Three-index conditions on a few orbitals: LiPH with Li–P–H at 120°, (3e, 5o)

The model geometry is Cs, with these bond lengths in Å: Li–P 2.34; P–H 1.44. Angle: H–P–Li 91°. From there the angle Li–P–H is set to 120°. H is the Coulomb Hamiltonian of 3 electrons in the 5 natural orbitals of a ²A″ CASSCF/cc-pVDZ solution, with 8 inner orbitals (7 a′, 1 a″) kept full. This finite model is defined by its integrals in double precision, and its lower bounds say nothing about the continuum.

Orbitals (Cs labels; main atomic weights; outer means beyond the valence shells):
1 (a′): on P; P 3p 60%, P 3s 35%
2 (a″): P 3pπ
3 (a′): partly outer
4 (a″), 5 (a′): outer P d

The determinant Φ with occupations |21000⟩ and unpaired spins up lies at −348.7401 hartree. E is H's lowest doublet eigenvalue, in millihartree (mEh) from there, and −E will be called the correlation energy. On which orbitals must T1 and T2′ be imposed to mend the DQG lower bound?

Energy bounds are rounded outwards (lower ones down, upper ones up). The gaps and percentages that follow come from the printed numbers, and are rounded up where marked ≤.

⟨H⟩ is linear in the one- and two-electron density matrices (the moments), so its minimum under conditions that every state obeys is a lower bound, here certified in interval arithmetic. The minimizing moments are called the optimum. With annihilators a, occupations n = a†a and their total N, ⟨B†B⟩ ≥ 0 for any linear combination B of monomials aa (D), a†a† (Q) or a†a (G). For aaa (T1) or a†aa (T2), the three-electron terms cancel in ⟨B†B + BB†⟩ ≥ 0. T2′ is ⟨B†B + CC†⟩ ≥ 0, where C is of type a†aa and B adds single annihilators to it. With S_z = S = 1/2, the sum rules are ⟨X(N↑ − 2)⟩ = ⟨X(N↓ − 1)⟩ = ⟨XS₊⟩ = 0 for X = 1 or a†a.

Full CI (20 ²A″ functions) gives a state Ψ with the leading weights |21000⟩ 0.977, |01200⟩ 0.0063, |11001⟩ 0.0044, |02010⟩ 0.0031, |10110⟩ 0.0027, |01020⟩ 0.0024 and occupations 1.963, 0.998, 0.015, 0.013, 0.010. Ψ proves E ≤ −25.3710 and is numerically exact, so a lower bound's gap to that is its own slack. DQG gives E ≥ −25.5020 in 0.2 s, a gap of 0.1310 mEh, or 0.52% of the correlation energy.

Restricted to k orbitals, T1 and T2′ are matrices with one row for each operator, or C(2k,3) + 2k C(2k,2) + 2k rows. The DQG optimum, with (uncertified) occupations 1.963, 0.998, 0.016, 0.013, 0.010, violates them by over 10⁻⁵ on 0 of the 10 pairs, 5 of the 10 triples and 5 of the 5 quadruples of orbitals. An eigenvalue is the least value of a condition's mean square over B with coefficients of norm 1. Each line below adds the conditions on one of the most violated sets to DQG, or on all sets of a size at once, as separate matrices.
orbitals | rows | lowest eigenvalue | E ≥ | DQG gap closed
{1,2,5} | 116 | −0.00016 | −25.4812 | 16%
{1,2,4} | 116 | −0.00016 | −25.4933 | 6.6%
{1,3,4} | 116 | −0.00007 | −25.4953 | 5.1%
{2,3,4,5} | 288 | −0.00025 | −25.4746 | 21%
{1,2,4,5} | 288 | −0.00024 | −25.4202 | 62%
{1,2,3,4} | 288 | −0.00020 | −25.4408 | 47%
{1,2,3,5} | 288 | −0.00019 | −25.4534 | 37%
all pairs | 320 | – | −25.5020 | 0%
all triples | 1160 | – | −25.4618 | 31%
all quadruples | 1440 | – | −25.3760 | 96%

Now grow the best of those quadruples, 1 [on P], 2 [P 3pπ] and 4, 5 [outer P d], by adding each time the orbital that exposes the lowest eigenvalue. The DQG optimum violates T1 on the set. Take B₁ = a₂↑a₁↓a₁↑, B₂ = a₄↓a₄↑a₂↑ and B₃ = a₄↑a₂↓a₂↑ (braces are anticommutators).
rounded mean of | Ψ | DQG
{B₁†, B₁} = n₁↑n₁↓n₂↑ + (1−n₁↑)(1−n₁↓)(1−n₂↑) = 1 − n₁↑ − n₁↓ − n₂↑ + n₁↑n₁↓ + n₁↑n₂↑ + n₁↓n₂↑ | 0.97710 | 0.97707
{B₂†, B₂} = n₂↑n₄↑n₄↓ + (1−n₂↑)(1−n₄↑)(1−n₄↓) | 0.00546 | 0.00541
{B₃†, B₃} = n₂↑n₂↓n₄↑ + (1−n₂↑)(1−n₂↓)(1−n₄↑) | 0.00403 | 0.00391
{B₁†, B₂} = [n₂↑ + (1−n₂↑)]a†₁↑a†₁↓a₄↓a₄↑ = a†₁↑a†₁↓a₄↓a₄↑ | −0.04861 | −0.04875
{B₁†, B₃} = [n₂↑ + (1−n₂↑)]a†₁↑a†₁↓a₄↑a₂↓ = a†₁↑a†₁↓a₄↑a₂↓ | 0.05464 | 0.05461
{B₂†, B₃} = −[n₂↑n₄↑ − (1−n₂↑)(1−n₄↑)]a†₄↓a₂↓ = (1 − n₂↑ − n₄↑)a†₄↓a₂↓ | −0.00104 | −0.00103
For B = B₁ + 7B₂ − 12B₃, the last column gives ⟨B†B + BB†⟩ = 0.97707 + 49×0.00541 + 144×0.00391 − 14×0.04875 − 24×0.05461 + 168×0.00103 = −0.01490, against 0.00778 in Ψ.
The DQG optimum violates T2′ on the set. Take B₁ = a†₅↓a₂↑a₁↑ and B₂ = a†₅↓a₅↑a₂↑.
rounded mean of | Ψ | DQG
{B₁†, B₁} = n₁↑n₂↑(1−n₅↓) + (1−n₁↑)(1−n₂↑)n₅↓ = n₅↓ + n₁↑n₂↑ − n₁↑n₅↓ − n₂↑n₅↓ | 0.97712 | 0.97714
{B₂†, B₂} = n₂↑n₅↑(1−n₅↓) + (1−n₂↑)(1−n₅↑)n₅↓ | 0.00074 | 0.00060
{B₁†, B₂} = −[n₂↑(1−n₅↓) − (1−n₂↑)n₅↓]a†₁↑a₅↑ = −(n₂↑ − n₅↓)a†₁↑a₅↑ | 0.02675 | 0.02708
In the last column the cross term's size exceeds the Cauchy–Schwarz limit √(0.97714×0.00060) = 0.02421. For B = B₁ − 29B₂, ⟨B†B + BB†⟩ = 0.97714 + 841×0.00060 − 58×0.02708 = −0.08890, against 0.04796 in Ψ. With 288 rows on {1,2,4,5} (0.6 s), E ≥ −25.4202: 62% of the DQG gap is closed.

Orbital 3 [partly outer] comes last. The previous optimum violates T2′ on the enlarged set. Take B₁ = a†₃↓a₂↑a₁↑, B₂ = a†₃↓a₃↑a₂↑ and B₃ = a†₃↓a₄↑a₃↑.
rounded mean of | Ψ | optimum
{B₁†, B₁} = n₁↑n₂↑(1−n₃↓) + (1−n₁↑)(1−n₂↑)n₃↓ = n₃↓ + n₁↑n₂↑ − n₁↑n₃↓ − n₂↑n₃↓ | 0.977780 | 0.977696
{B₂†, B₂} = n₂↑n₃↑(1−n₃↓) + (1−n₂↑)(1−n₃↑)n₃↓ | 0.001773 | 0.001805
{B₃†, B₃} = n₃↑(1−n₃↓)n₄↑ + (1−n₃↑)n₃↓(1−n₄↑) | 0.000862 | 0.000862
{B₁†, B₂} = −[n₂↑(1−n₃↓) − (1−n₂↑)n₃↓]a†₁↑a₃↑ = −(n₂↑ − n₃↓)a†₁↑a₃↑ | 0.005448 | 0.005816
{B₁†, B₃} = [(1−n₃↓) + n₃↓]a†₁↑a†₂↑a₄↑a₃↑ = a†₁↑a†₂↑a₄↑a₃↑ | 0.028339 | 0.028821
{B₂†, B₃} = −[n₃↑(1−n₃↓) − (1−n₃↑)n₃↓]a†₂↑a₄↑ = −(n₃↑ − n₃↓)a†₂↑a₄↑ | 0.000411 | 0.000448
For B = B₁ + 5B₂ − 32B₃, the last column gives ⟨B†B + BB†⟩ = 0.977696 + 25×0.001805 + 1024×0.000862 + 10×0.005816 − 64×0.028821 − 320×0.000448 = −0.024235, against 0.014057 in Ψ. With 580 rows on {1,2,3,4,5} (1 s), E ≥ −25.3711: 99.9% of the DQG gap is closed, and 0.0001 mEh (≤ 0.00040% of the correlation energy) is left.

Leaving one orbital out loses part of the full gain, from DQG to T1 and T2′ on all orbitals:
orbital | occupation in Ψ | E ≥ | share of the full gain lost
1 [on P] | 1.963 | −25.4746 | 79%
2 [P 3pπ] | 0.998 | −25.4682 | 74%
3 [partly outer] | 0.015 | −25.4202 | 38%
4 [outer P d] | 0.013 | −25.4534 | 63%
5 [outer P d] | 0.010 | −25.4408 | 53%

So 4 of the 5 orbitals, with 50% of the rows, bring 62% of what all 5 gain.